Intermediate Hamiltonians for a potential that changes its power

In the continuum in three dimensions, H = −∇² + V(r) (ħ = 1, mass ½), with V(r) = 4r√(1 + r²). Bound the lowest level E with ℓ = 0 and with ℓ = 1, by splitting off a solvable harmonic Hamiltonian H₀ and projecting the rest on N functions. Errors, in brackets, are relative to the kinetic energy.

Bounds are rounded outwards (lower ones down, upper ones up). Errors come from the printed numbers.

Write H = H₀ + W with W > 0. By Cauchy–Schwarz, W ≥ Σ|i⟩(B⁻¹)ᵢⱼ⟨j| for any N functions, where Bᵢⱼ = ⟨i|1/W|j⟩. Bazley takes H₀'s lowest eigenstates, so the levels are bounded below by those of an N×N matrix, but capped at the first level of H₀ that is left out. Ritz's upper bound uses ⟨i|W|j⟩ in place of B⁻¹. Integrals and eigenvalues are enclosed in interval arithmetic, and errors are measured from the middle of a validated node count's interval. The tables give that matrix's lowest eigenvalue, the cap, and the resulting bounds.

For ℓ = 0, 7.4432823 < E < 7.4432825, with a kinetic energy near 3.14, and the next level is between 15.591796 and 15.591798, with a kinetic energy near 7.10. The base potential 4r² leaves W = 4r√(1 + r²) − 4r². H₀'s levels begin 6, 14 and 22, and its first two reduced radial functions are r e^(−r²) and (1 − 4r²/3)r e^(−r²). In the first, ⟨1/W⟩ ≈ 0.732993, whose inverse 1.36427 replaces ⟨W⟩ ≈ 1.451103. For N = 2, with normalized functions, B ≈ [[0.732993, 0.137255], [0.137255, 0.691168]] and B⁻¹ ≈ [[1.41696, −0.281386], [−0.281386, 1.50270]].
N | matrix's lowest | cap | lower | Ritz | lower, next level
1 | 7.3643 | 14 | 7.364 (2.5%) | 7.4512 (0.25%) | 14.00 (22%)
2 | 7.4072 | 22 | 7.407 (1.2%) | 7.4449 (0.052%) | 15.512 (1.1%)
3 | 7.4241 | 30 | 7.424 (0.61%) | 7.44379 (0.016%) | 15.549 (0.60%)
4 | 7.4318 | 38 | 7.431 (0.39%) | 7.44350 (0.0069%) | 15.567 (0.35%)
6 | 7.438098 | 54 | 7.4380 (0.17%) | 7.443340 (0.0018%) | 15.581 (0.15%)

Lowering the base to 4r² − 12 makes W more nearly constant, but lowers the caps. In its lowest state, ⟨1/W⟩ ≈ 0.07437727, whose inverse 13.44497 replaces ⟨W⟩ ≈ 13.451103. For N = 2, with normalized functions, B ≈ [[0.074377268, 0.0012577049], [0.0012577049, 0.073623418]] and B⁻¹ ≈ [[13.448853, −0.22974604], [−0.22974604, 13.586560]].
N | matrix's lowest | cap | lower | Ritz | lower, next level
1 | 7.44497 | 2 | 2.00 (173%) | 7.4512 (0.25%) | 2.0 (191%)
2 | 7.442372 | 10 | 7.44237 (0.029%) | 7.4449 (0.052%) | 10.00 (79%)
3 | 7.442577 | 18 | 7.44257 (0.023%) | 7.44379 (0.016%) | 15.5906 (0.017%)
4 | 7.442813 | 26 | 7.44281 (0.015%) | 7.44350 (0.0069%) | 15.59089 (0.013%)
6 | 7.443061 | 42 | 7.44306 (0.0071%) | 7.443340 (0.0018%) | 15.59136 (0.0062%)
The cap sets the lower bound on E at N = 1.
The lowered base gives the better lower bound on E at N = 2, 3, 4 and 6.

For ℓ = 1, 11.6323340 < E < 11.6323341, with a kinetic energy near 5.12, and the next level is between 19.690257 and 19.690258, with a kinetic energy near 9.10. With the base 4r², H₀'s levels begin 10, 18 and 26, and its first two reduced radial functions are r²e^(−r²) and (1 − 4r²/5)r²e^(−r²). In the first, ⟨1/W⟩ ≈ 0.620925, whose inverse 1.61050 replaces ⟨W⟩ ≈ 1.63563. For N = 2, with normalized functions, B ≈ [[0.620925, 0.0618918], [0.0618918, 0.609558]] and B⁻¹ ≈ [[1.62697, −0.165195], [−0.165195, 1.65731]].
N | matrix's lowest | cap | lower | Ritz | lower, next level
1 | 11.6105 | 18 | 11.610 (0.44%) | 11.6357 (0.066%) | 18.00 (19%)
2 | 11.62357 | 26 | 11.6235 (0.17%) | 11.63292 (0.011%) | 19.660 (0.33%)
3 | 11.62827 | 34 | 11.6282 (0.081%) | 11.63251 (0.0034%) | 19.676 (0.16%)
4 | 11.630196 | 42 | 11.6301 (0.044%) | 11.632397 (0.0012%) | 19.6829 (0.081%)
6 | 11.631569 | 58 | 11.63156 (0.015%) | 11.632348 (0.00027%) | 19.6877 (0.028%)

Lowering the base to 4r² − 12 makes W more nearly constant, but lowers the caps. In its lowest state, ⟨1/W⟩ ≈ 0.073350356, whose inverse 13.633199 replaces ⟨W⟩ ≈ 13.63563. For N = 2, with normalized functions, B ≈ [[0.073350356, 0.00080151457], [0.00080151457, 0.073063645]] and B⁻¹ ≈ [[13.634833, −0.14957531], [−0.14957531, 13.688338]].
N | matrix's lowest | cap | lower | Ritz | lower, next level
1 | 11.633199 | 6 | 6.00 (110%) | 11.6357 (0.066%) | 6.0 (150%)
2 | 11.632056 | 14 | 11.63205 (0.0055%) | 11.63292 (0.011%) | 14.00 (63%)
3 | 11.632129 | 22 | 11.63212 (0.0042%) | 11.63251 (0.0034%) | 19.68978 (0.0052%)
4 | 11.632211 | 30 | 11.63221 (0.0024%) | 11.632397 (0.0012%) | 19.68989 (0.0040%)
6 | 11.6322863 | 46 | 11.632286 (0.00094%) | 11.632348 (0.00027%) | 19.69010 (0.0017%)
The cap sets the lower bound on E at N = 1.
The lowered base gives the better lower bound on E at N = 2, 3, 4 and 6.